Bounds from closed walks for the attractive Hubbard model on the square lattice at n = 1

Spin-½ electrons move on an infinite two-dimensional lattice. The bond vectors, in the lattice basis, are (1,0), (0,1). Each site has four bonds.

  H = −Σ_bonds t T_ij + Σ_sites U d_i,

with T_ij = Σ_σ (c†_iσ c_jσ + h.c.), n_i = n_i↑ + n_i↓ and d_i = n_i↑ n_i↓. Here t = 1 and U = −3. There is n = 1 electron per site, and e is the ground-state energy per site. What do closed walks prove about e and ⟨d⟩?

Bounds are rounded outwards (lower ones down, upper ones up). Gaps come from the printed bounds.

The Langer–Mattis bound. The lattice is bipartite, so averaging over particle–hole conjugation makes every ⟨n_iσ⟩ = ½. Then b_iσ = (2n_i,−σ − 1)c_iσ has {b, b†} = 1 and ⟨{c, b†}⟩ = 0, so c and b obey Pauli's principle as two orbitals would. Since d = (c†b + b†c)/4 + n_σ/2, H is quadratic in them apart from U/4 per site, and a level ε of the hopping matrix gives the block [[ε, −0.375], [−0.375, 0]] for each spin. Filling the negative levels gives
  e ≥ −0.75 − avg √(ε² + 0.5625),
where avg is the mean over that matrix's spectrum. The Fermi sea in a staggered potential ±Δ, averaged over its sign, has ⟨d_i⟩ = ¼ + m_i², m_i being its staggered shift of ⟨n_i↑⟩. With |U|m² ≥ 2Δm − Δ²/|U|,
  e ≤ −0.75 + Δ²/3 − avg √(ε² + Δ²).

The band is ε = −2 cos k₁ − 2 cos k₂. Let w count the walks of j steps to each site. Then Σw², averaged over the start, is M_2j = avg ε^2j.
  From the origin, by j:
    1: 1 on (−1,0), (0,−1), (0,1), (1,0). Σw² = 4.
    2: 4 on (0,0); 2 on (−1,−1), (−1,1), (1,−1), (1,1); 1 on (−2,0), (0,−2), (0,2), (2,0). Σw² = 36.
    3: 9 on (−1,0), (0,−1), (0,1), (1,0); 3 on (−2,−1), (−2,1), (−1,−2), (−1,2), (1,−2), (1,2), (2,−1), (2,1); 1 on (−3,0), (0,−3), (0,3), (3,0). Σw² = 400.
    4: 36 on (0,0); 24 on 4 sites; 16 on 4 sites; 6 on 4 sites; 4 on 8 sites; 1 on 4 sites. Σw² = 4900.
    5: 100 on 4 sites; 50 on 8 sites; 25 on 4 sites; 10 on 8 sites; 5 on 8 sites; 1 on 4 sites. Σw² = 63504.
    6: 400 on (0,0); 300 on 4 sites; 225 on 4 sites; 120 on 4 sites; 90 on 8 sites; 36 on 4 sites; 20 on 4 sites; 15 on 8 sites; 6 on 8 sites; 1 on 4 sites. Σw² = 853776.
So M_2 = 4, M_4 = 36, M_6 = 400, M_8 = 4900, M_10 = 63504 and M_12 = 853776.

In x = ε², the square root has negative even derivatives and positive odd ones. So Gauss's quadrature overestimates its mean, and Radau's, with an extra node at x = 0, underestimates it.
  One Gauss node, at M_2: e ≥ −0.75 − √(4 + 0.5625) ≥ −2.8861.
  One Radau node, at M_4/M_2 = 9 with weight M_2²/M_4 = 4/9, and Δ = 1.1: −0.75 + 121/300 − (5/9) × 1.1 − (4/9)√(9 + 1.21) gives e ≤ −2.3779.
More nodes are zeros of the orthogonal polynomials P_(j+1) = εP_j − a_j P_(j−1), with a_j = 4, 5, 3.8, 409/95, 30095/7771, ≈4.1692. Numbers marked ≈ are rounded from exact fractions, which the later steps use. An equation with ≈ has rounded coefficients, and the nodes solve the exact one. Each sum is of weight × square root, and its bound is certified from unrounded values.
  Gauss, to M_6: 5x² − 64x + 76 = 0 at 1.32457 and 11.47543; 0.73643 × 1.37371 + 0.26357 × 3.46957 ≈ 1.92612, so e ≥ −2.6762.
  Radau, to M_8, Δ = 0.93: 19x² − 325x + 1025 = 0 at 4.17084 and 12.93443; 0.39903 × 0.93000 + 0.43056 × 2.24405 + 0.17041 × 3.71474 ≈ 1.97032, so e ≤ −2.4320.
  Gauss, to M_10: 409x³ − 8580x² + 42339x − 24076 = 0 at 0.652158, 6.554285 and 13.771552; 0.580627 × 1.102115 + 0.298461 × 2.667730 + 0.120912 × 3.786034 ≈ 1.893908, so e ≥ −2.6440.
  Radau, to M_12, Δ = 0.88: x³ − 25.147x² + 174.83x − 283.78 ≈ 0 at 2.333967, 8.487277 and 14.325956; 0.316254 × 0.880000 + 0.377862 × 1.763056 + 0.216487 × 3.043300 + 0.089397 × 3.885918 ≈ 1.950720, so e ≤ −2.4425.
Walks of 16 steps give −2.6360 ≤ e ≤ −2.4453, and of 24 steps give −2.6328 ≤ e ≤ −2.4464, and of 32 steps give −2.6325 ≤ e ≤ −2.4465, in <0.1 s. By Radau's rule the lower formula is at most −2.6323.

Anderson's bound instead spreads one cell of H − μN over equivalent terms of an operator h on the sites 01 02 10 11 12 21, numbered from 1, and takes its lowest level over all particle numbers. Sites are named by position, so 10 is the site at (1,0). The best weights, at μ = −1.5, round to
  h = −0.07(T_12 + T_25)/2 − (T_14 + T_45)/2 − 0.93(T_34 + T_46)/2 − 0.04(d_1 + d_5)/2 − 0.1 d_2 − 0.02(d_3 + d_6)/2 − 2.84 d_4 + 0.02(n_1 + n_5)/2 + 0.05 n_2 + 0.01(n_3 + n_6)/2 + 1.42 n_4.
With 0, 1, 2, … electrons the lowest levels are about 0.00, −0.48, −1.343, −1.355, −1.386, −1.383, −1.386, −1.383, −1.386, −1.355, −1.343, −0.48, 0.00. The proved minimum gives e ≥ −1.3858 − 1.5 = −2.8858.
Below, U varies, and the best bounds' gap is relative to U/2 minus the upper bound.
U | Langer–Mattis | cluster | upper bound | gap
−0.75 | −1.8417 | −2.1963 | −1.7983 | 3.0%
−1.5 | −2.0854 | −2.4099 | −1.9981 | 7.0%
−3 | −2.6325 | −2.8858 | −2.4465 | 20%
−6 | −3.8573 | −3.9799 | −3.5926 | 45%
−12 | −6.5580 | −6.5397 | −6.3224 | 67%
The cluster is better at U = −12. At large |U| the two formulas tend to U/2 − 8/|U| and U/2 − 4/|U|.

Thus, at U = −3, −2.6325 ≤ e ≤ −2.4465. The lower bound comes from walks of 32 steps, by a separate certificate that is not shown. Since e is concave in U with slope ⟨d⟩, the chord to U = 0 gives ⟨d⟩ ≥ (−1.6324 + 2.4465)/3 ≥ 0.271, and that to U = −12 gives ⟨d⟩ ≤ (−2.4465 + 6.5397)/9 ≤ 0.455. The bound −1.6324 at U = 0 is from the same Gauss rule. Uncertified, the lower formula's slope is 0.384, and a mean-field state with about the energy of the upper bound has 0.330.